Glauber dynamics of the Ising model with mixed couplings on the breathing pyrochlore lattice

Every site of the breathing pyrochlore lattice (each site has 3 up-tetrahedron bonds and 3 down-tetrahedron bonds) has a spin + or −. A configuration's weight has a factor 5/4 per up-tetrahedron bond with equal spins and 2/3 per down-tetrahedron bond with equal spins. At rate 1 each site is redrawn given the rest. Bound the generator's least nonzero decay rate Δ, for all large periodic systems whose sides are multiples of 6 cells.

All bounds and ranges are rounded outwards (lower limits down, upper ones up). The percentage width comes from the printed bounds.

Dobrushin's bound. A one-site difference between two coupled copies heals at rate 1. It spreads to a neighbour no faster than its influence, the total variation by which it changes that neighbour's law. So Δ ≥ 1 − Σ influence. Throughout, outside neighbours are treated as independent, even if shared or adjacent, which only adds cases. A site's law, as one neighbour (the partner) changes, with one row for each value of its odds:
other neighbours | odds +:− without the partner | P(+) if the partner is +, − | influence (decimals rounded up)
up-tetrahedron bond (largest only):
up-tetrahedron ++, down-tetrahedron +++ | 25:54 | 125/341, 10/37 | 0.0963
up-tetrahedron ++, down-tetrahedron ++− | 25:24 | 125/221, 5/11 | 270/2431
up-tetrahedron ++, down-tetrahedron +−− | 75:32 | 375/503, 15/23 | 0.0934
up-tetrahedron +−, down-tetrahedron ++− | 2:3 | 5/11, 8/23 | 27/253
up-tetrahedron +−, down-tetrahedron +−− | 3:2 | 15/23, 6/11 | 27/253
up-tetrahedron −−, down-tetrahedron ++− | 32:75 | 8/23, 128/503 | 0.0934
up-tetrahedron −−, down-tetrahedron +−− | 24:25 | 6/11, 96/221 | 270/2431
up-tetrahedron −−, down-tetrahedron −−− | 54:25 | 27/37, 216/341 | 0.0963
down-tetrahedron bond (largest only):
up-tetrahedron +++, down-tetrahedron ++ | 125:144 | 125/341, 125/221 | 0.1991
up-tetrahedron +++, down-tetrahedron +− | 125:64 | 125/221, 375/503 | 0.1800
up-tetrahedron ++−, down-tetrahedron ++ | 5:9 | 10/37, 5/11 | 75/407
up-tetrahedron ++−, down-tetrahedron +− | 5:4 | 5/11, 15/23 | 50/253
up-tetrahedron +−−, down-tetrahedron +− | 4:5 | 8/23, 6/11 | 50/253
up-tetrahedron +−−, down-tetrahedron −− | 9:5 | 6/11, 27/37 | 75/407
up-tetrahedron −−−, down-tetrahedron +− | 64:125 | 128/503, 96/221 | 0.1800
up-tetrahedron −−−, down-tetrahedron −− | 144:125 | 96/221, 216/341 | 0.1991
With the largest influences rounded up, 1 − (3·0.1111 + 3·0.1991) gives Δ ≥ 0.0694.

Pairs. Minus the generator is a sum H of projectors hₓ = 1 − (conditional average over site x), which commute unless adjacent, so H² ≥ H + Σ{h,h′} over bonds. Also {h,h′} ≥ −c(h + h′), with c the two sites' maximal correlation given the rest. The largest distinct values:
bond | their odds without each other | joint weights | c²
up-tetrahedron | 25:24, 25:24 | [[625,480], [480,576]] | 129600²/(1105·1056·1105·1056) = 0.01234
down-tetrahedron | 125:144, 125:144 | [[15625,27000], [27000,20736]] | 0.03962
So the largest c on each bond equals the largest influence, and this gains nothing on Dobrushin.

The coefficient of h may depend on the other sites, which h leaves alone. An exact check shows {h,h′} + ah + a′h′ ≥ 0 with these a, listed by the site's odds without its partner, for partner +, −:
up-tetrahedron bond: 25:54 → 0.095, 0.1; 75:32 → 0.098, 0.092; 675:128 → 0.064, 0.06; 27:8 → 0.083, 0.078; 128:675 → 0.06, 0.064; 32:75 → 0.092, 0.098; 54:25 → 0.1, 0.095; 25:24 → 0.118, 0.107; 8:27 → 0.078, 0.083; 24:25 → 0.107, 0.118; 2:3 → 0.107, 0.107; 3:2 → 0.107, 0.107
down-tetrahedron bond: 125:144 → 0.195, 0.205; 1125:256 → 0.105, 0.226; 256:1125 → 0.226, 0.105; 144:125 → 0.205, 0.195; 125:64 → 0.156, 0.235; 5:9 → 0.205, 0.175; 45:16 → 0.14, 0.215; 16:45 → 0.215, 0.14; 9:5 → 0.175, 0.205; 64:125 → 0.235, 0.156; 5:4 → 0.187, 0.212; 4:5 → 0.212, 0.187
Over its bonds, a site's a add up, for example, to 3·0.118 + 0.205 + 2·0.156 = 0.871 amid up-tetrahedron +++, down-tetrahedron ++−; 0.1 + 2·0.078 + 3·0.205 = 0.871 amid up-tetrahedron ++−, down-tetrahedron +++; 0.107 + 2·0.107 + 0.175 + 2·0.187 = 0.87 amid up-tetrahedron ++−, down-tetrahedron ++−; 0.092 + 2·0.107 + 0.14 + 2·0.212 = 0.87 amid up-tetrahedron ++−, down-tetrahedron +−−; 0.092 + 2·0.107 + 0.14 + 2·0.212 = 0.87 amid up-tetrahedron +−−, down-tetrahedron ++−; 0.107 + 2·0.107 + 0.175 + 2·0.187 = 0.87 amid up-tetrahedron +−−, down-tetrahedron +−−; 3·0.118 + 0.205 + 2·0.156 = 0.871 amid up-tetrahedron −−−, down-tetrahedron +−−. The largest possible sum is 0.871, so Δ ≥ 0.129.

Clusters. A semidefinite program shares the products in H² among the bonds and the connected sets of k sites, so that each set's Σb{h,h′} + Σah is ≥ 0 for every boundary. Then Δ ≥ 1 − Σa, summed over the sets that contain a site.
k | shapes | boundary cases | Δ ≥ (each a constant) | Δ ≥ (each a depends on the neighbours) | unknowns in the latter | seconds
2 | 2 | 156 | 0.0696 | 0.132 | 48 | 0.1
3 | 3 | 1692 | 0.381 | 0.413 | 185 | 4
Without the positive products of non-neighbours, k = 3 gives 0.413.

Upper bound. Δ ≤ ⟨H²⟩/⟨H⟩ for any test function. Take Σεₓuₓ, with u = 1, −1 on +, − and ε having phases in multiples of π/3 whose differences have mean cosine 1 on up-tetrahedron bonds and −1/3 on down-tetrahedron bonds (averaging over the pattern's symmetric images gives every such bond that mean). With dₓ = hₓuₓ, the ratio is 1 + 2Σ_bonds Re(ε*ε′)⟨dd′⟩/Σ_sites |ε|²⟨d²⟩. Each average lies between its extremes over all boundary conditions of a surrounding patch:
patch | ⟨d²⟩ | ⟨dd′⟩ up-tetrahedron | ⟨dd′⟩ down-tetrahedron | Δ ≤
10 sites (0.03 s) | 0.826 to 0.897 | −0.0907 to −0.0785 | 0.142 to 0.165 | 0.580
14 sites (0.05 s) | 0.845 to 0.894 | −0.0903 to −0.0817 | 0.145 to 0.165 | 0.564
20 sites (0.6 s) | 0.863 to 0.889 | −0.0896 to −0.0844 | 0.149 to 0.164 | 0.548
Per cell, the last is 1 + (−12·0.0844 − 4·0.149)/(4·0.889). So 0.413 ≤ Δ ≤ 0.548, a width of 25% of the upper bound.